Delsarte–Yudin bounds for 38 particles on a circle with the flat-topped repulsion exp(−r⁴)

N = 38 classical particles lie on the unit circle in ℝ², and r is the chord between two. The energy E sums exp(−r⁴) over all 703 pairs, and E₀ is its minimum. Particles may coincide.

Bounds are rounded outwards (lower ones down, upper ones up). Gaps and the slack on the trial come from the printed bounds, and shares of the slack are rounded so that they add up.

Write exp(−r⁴) as f(t), with t = x·y = 1 − r²/2. For a pair at the angle θ put P_k(t) = cos kθ. By the addition theorem, each structure factor S_k = 1 + (1/19) Σ_pairs P_k(t) is a sum of squares. For h = Σ c_k P_k,
E = 722 c₀ − 19 h(1) + Σ_pairs (f − h) + 19 Σ_(k≥1) c_k S_k,
so E₀ ≥ 722 c₀ − 19 h(1) if h ≤ f and c₁, c₂, … ≥ 0. Numerically f = 0.303 + 0.497 P₁ + 0.255 P₂ + 0.0428 P₃ − 0.0477 P₄ − 0.0434 P₅ − 0.0135 P₆ + … The negative P₄ term rules out h = f.

Linear programs find h, and interval arithmetic proves h ≤ f. The dual optimum (uncertified) gives a particle w partners at each contact point t, and its first negative S_k shows the least degree worth trying next.
degree | t (w) with w ≥ 0.01 | f(t) | lower bound | next S_k ≤ −0.002 (k ≤ 38) | seconds
1 | −0.027 (37) | 0.015 | 10 | S₂ = −36 | 0.04
2 | −1 (11.8), 0.321 (21.2), 1 (4) | 1×10⁻⁷, 0.158, 1 | 139.8 | S₃ = −24 | 0.02
3 | −0.875 (13), 0.167 (16.4), 1 (7.6) | 8×10⁻⁷, 0.062, 1 | 164.04 | S₆ = −13 | 0.02
6 | −1 (4.5), −0.778 (8.9), 0.176 (16), 1 (7.6) | 1×10⁻⁷, 3×10⁻⁶, 0.066, 1 | 164.72 | S₇ = −11 | 0.03
8 | −0.94 (10), −0.5 (4), 0.174 (15.3), 1 (7.7) | 3×10⁻⁷, 0.0001, 0.065, 1 | 165.56 | – | 0.03

The best of 300 descents puts the particles on 5 sites, to within r = 0.02: 3 sites holding 8 and 2 sites holding 7. Pairs of sites lie at t = −0.843 (×1), −0.823 (×2), −0.776 (×2), 0.280 (×2), 0.315 (×2), 0.354 (×1). Its S_k start 0.025, 0.0074, 0.012, 0.47, 37, 0.13. Its verified energy gives 165.56 ≤ E₀ ≤ 168.49. Random positions average 212.94, so the correlation energy (the amount that the upper bound saves) is 44.45. Relative to the correlation energy, the gap is 357% at degree 1, 65% at 2, 10% at 3, 8.5% at 6 and 6.6% at 8.

A short certificate is exactly
h = 0.25557 + 0.4249 P₁ + 0.2325 P₂ + 0.0677 P₃ + 0.0101 P₆ + 0.0077 P₇ + 0.0015 P₈,
with h ≤ f proved on 13 subintervals. It has h(1) = 0.99997 against f(1) = 1, so E₀ ≥ 165.52. Its slack on the trial is 2.97. From unrounded values, the S_k supply 9.2% of that, including S₁ (6.7%). The table shares out the rest, assigning the trial's pairs to the nearest local minimum of f − h.
t | P₁, P₂, P₃, P₆, P₇, P₈ | f | h | pairs | share of slack
−0.935 | −0.935, 0.748, −0.465, −0.568, 0.823, −0.971 | 3×10⁻⁷ | −0.00001 | 288 | 7.0%
−0.497 | −0.497, −0.506, 1, 1, −0.479, −0.524 | 0.00013 | 0.00008 | 0 | 0%
0.173 | 0.173, −0.94, −0.498, −0.503, −0.938, 0.179 | 0.06485 | 0.06472 | 289 | 83.7%
1 | 1, 1, 1, 1, 1, 1 | 1.00000 | 0.99997 | 126 | 0.1%

The same h gives E₀ ≥ 0.127785N² − 0.499985N for every N.
N | lower | trial's sites × occupancy | upper
36 | 147.60 | 4×9 | 149.94
37 | 156.43 | 2×8 + 3×7 | 159.29
38 | 165.52 | 3×8 + 2×7 | 168.49
39 | 174.86 | 4×8 + 1×7 | 177.89
40 | 184.45 | 5×8 | 187.40

Must particles come close? If all pairs have r ≥ r₀, h ≤ f is only needed there, and degree 38 gives E ≥ 165.68 for r₀ = 0.02, E ≥ 166.61 for r₀ = 0.05 and E ≥ 183.0 for r₀ = 0.1. The last exceeds the upper bound, so every ground state has a pair with r < 0.1.